Bazley's bounds for two particles on a sphere around a magnetic monopole, with Rydberg-dressed repulsion

Two charged particles on a sphere that is pierced evenly by three flux quanta have H = ½(π₁² + π₂²) + V, with V = 300/(1 + r⁶) along the chord r, for unit radius. The π are kinetic momenta, every Landau level is kept, and there is no Zeeman term. E is the lowest level with total angular momentum 0, whose states are spatially antisymmetric.

Bounds are rounded outwards (lower ones down, upper ones up). Gaps come from the printed numbers.

Write the state as f(r) times the free state in the lowest Landau level. On f, H = 3/2 + K + V, and means ⟨…⟩ have the weight r⁷ on [0, 2]. Here Krᵏ = ¼k(k + 8) rᵏ − k(k + 6) rᵏ⁻², so Kr² = −16 + 5r². ⟨Krᵏ⟩ = 0 gives ⟨r²⟩ = 16/5, ⟨r⁴⟩ = 32/3, ⟨r⁶⟩ = 256/7, ⟨r⁸⟩ = 128 and ⟨r¹⁰⟩ = 4096/9.

K has eigenfunctions f₀ = 1 and f₁ = 1 − (5/16)r², at 0 and 5, and ⟨f₁²⟩ = ⟨1 − (5/8)r² + (25/256)r⁴⟩ = 1 − 2 + 25/24 = 1/24. If P projects on the first n, Schwarz's inequality gives Bazley's V ≥ P(PV⁻¹P)⁻¹P. K plus this smaller operator is an n × n matrix with all other levels untouched, so its levels are lower bounds. V⁻¹ = (1 + r⁶)/300 needs
⟨f₀|1 + r⁶|f₀⟩ = ⟨1 + r⁶⟩ = 1 + 256/7 = 263/7
⟨f₀|1 + r⁶|f₁⟩ = ⟨1 − (5/16)r² + r⁶ − (5/16)r⁸⟩ = 1 − 1 + 256/7 − 40 = −24/7
⟨f₁|1 + r⁶|f₁⟩ = ⟨1 − (5/8)r² + (25/256)r⁴ + r⁶ − (5/8)r⁸ + (25/256)r¹⁰⟩ = 533/504.
Normalized, V⁻¹ ≈ [[0.1252, −0.05599], [−0.05599, 0.08460]], which is inverted before rounding.
n = 1 gives the level 300/(263/7) ≈ 7.985, but f₁ stays at 5, so only E − 3/2 ≥ 5.
For n = 2, inverting and adding K gives [[11.3396, 7.5043], [7.5043, 21.7860]], with lowest eigenvalue 16.5628 − √(5.2232² + 7.5043²) ≈ 7.420 < 12, so E − 3/2 ≥ 7.419.

Rayleigh–Ritz in the same functions gives upper bounds. Here are the bounds on E − 3/2, with gaps relative to V's shift of this level, about 7.50.
n | lower | upper | gap
1 | 5.000 | 13.228 | 110%
2 | 7.419 | 7.946 | 7.0%
4 | 7.4993 | 7.5014 | 0.028%
8 | 7.50006520 | 7.50006568 | 6.4×10⁻⁶%
16 | 7.50006557303 | 7.50006557306 | 4.0×10⁻¹⁰%
Altogether 9.00006557303 ≤ E ≤ 9.00006557306.